The lowest [3,1]Pᵉ level of four electrons on a many-valley donor of charge 20, by a homotopy in the repulsion

In an isotropic effective-mass model, four electrons with spin and valley labels are bound to a fixed charge Z = 20. In the continuum and in effective hartree, H = Σᵢ(pᵢ²/2 − 20/rᵢ) + Σᵢ<ⱼ 1/rᵢⱼ. The sector [3,1]Pᵉ has an orbital function of Young symmetry [3,1] (three electrons can share an orbital, but not four), L = 1 and even parity, with multiplets at E₁ ≤ E₂ ≤ …. Enclose E₁, starting from the fact that E₄ and the levels below it are at least what they would be without repulsion.

Bounds on energies are rounded outwards (lower ones down, upper ones up). Gaps and distances come from the printed numbers.

In lengths 1/Z, H/Z² = H₀ + λV, where H₀ is hydrogenic, V is the repulsion and λ = 1/Z. As V ≥ 0, each level eₖ(λ) rises with λ, so a lower bound proved at one λ holds at all larger ones. Near λ = 0:
k | configuration | eₖ(0) | slope
1 | 1s²2p² | −5/4 ≥ −1.25000 | 1.7944
2 | 1s²2p3p | −85/72 ≥ −1.18056 | 1.4022
3 | 1s²2p3p | −85/72 ≥ −1.18056 | 1.4534
4 | 1s²2p4p | −37/32 ≥ −1.15625 | 1.2721

Temple's inequality needs a lower bound on e₂ above the trial energy. To first order, e₁ passes e₂(0) at Z = 1.7944/0.06944 = 25.8. So we start higher, from ρ = e₄(0), and raise λ, if there's room, until the level beneath has nearly reached ρ. The Lehmann–Goerisch method, in ball arithmetic, then bounds all levels under ρ from below, and the best bound so far on the top one is the next ρ. The trial functions are sums of Gaussians exp(−Σ aᵢⱼ rᵢ·rⱼ) times one component of u × v, with u and v linear in the rᵢ, projected on [3,1]Pᵉ.

1. λ = 0.0147, with ρ = −1.15625 ≤ e₄. First order would put e₃ at −1.1592. With 320 Gaussians (500 s) the Ritz values are −1.22395, −1.16014 and −1.15943, and the lower bounds −1.22404, −1.16244 and −1.16172. The top Ritz value is 0.00318 below ρ, and the new bound on e₃ is 0.00229 below that.
2. λ = 0.0147, with ρ = −1.16172 ≤ e₃. First order would put e₂ at −1.1599. With 280 Gaussians (350 s) the Ritz values are −1.22395 and −1.16014. The last isn't below ρ, so the step fails, and we keep e₂ ≥ −1.16244.

So E₂ ≥ −1.16244Z² for every Z ≤ 68.0. The chain has kept 75% of the distance from e₂(0) to e₄(0). With this ρ, one vector of 240 Gaussians, reoptimized for each Z, gives the following, where gaps are relative to the upper bound's rise above e₁(0).
Z | e₁ ≤ | distance below ρ | e₁ ≥ | gap
19 | −1.159903 | −0.002537 | no bound | –
20 | −1.164202 | 0.001762 | −1.165405 | 1.4%
21 | −1.168110 | 0.005670 | −1.168466 | 0.43%
23 | −1.174949 | 0.012509 | −1.175100 | 0.20%

For Z = 20, multiplying by 400 gives −466.162 ≤ E₁ ≤ −465.680 and E₂ − E₁ ≥ 0.70. The bare e₂(0) would have been 0.016 too low. No such chain can start above H₀'s continuum, which is no higher than −9/8 in this sector. To first order e₁ gets there at Z = 14.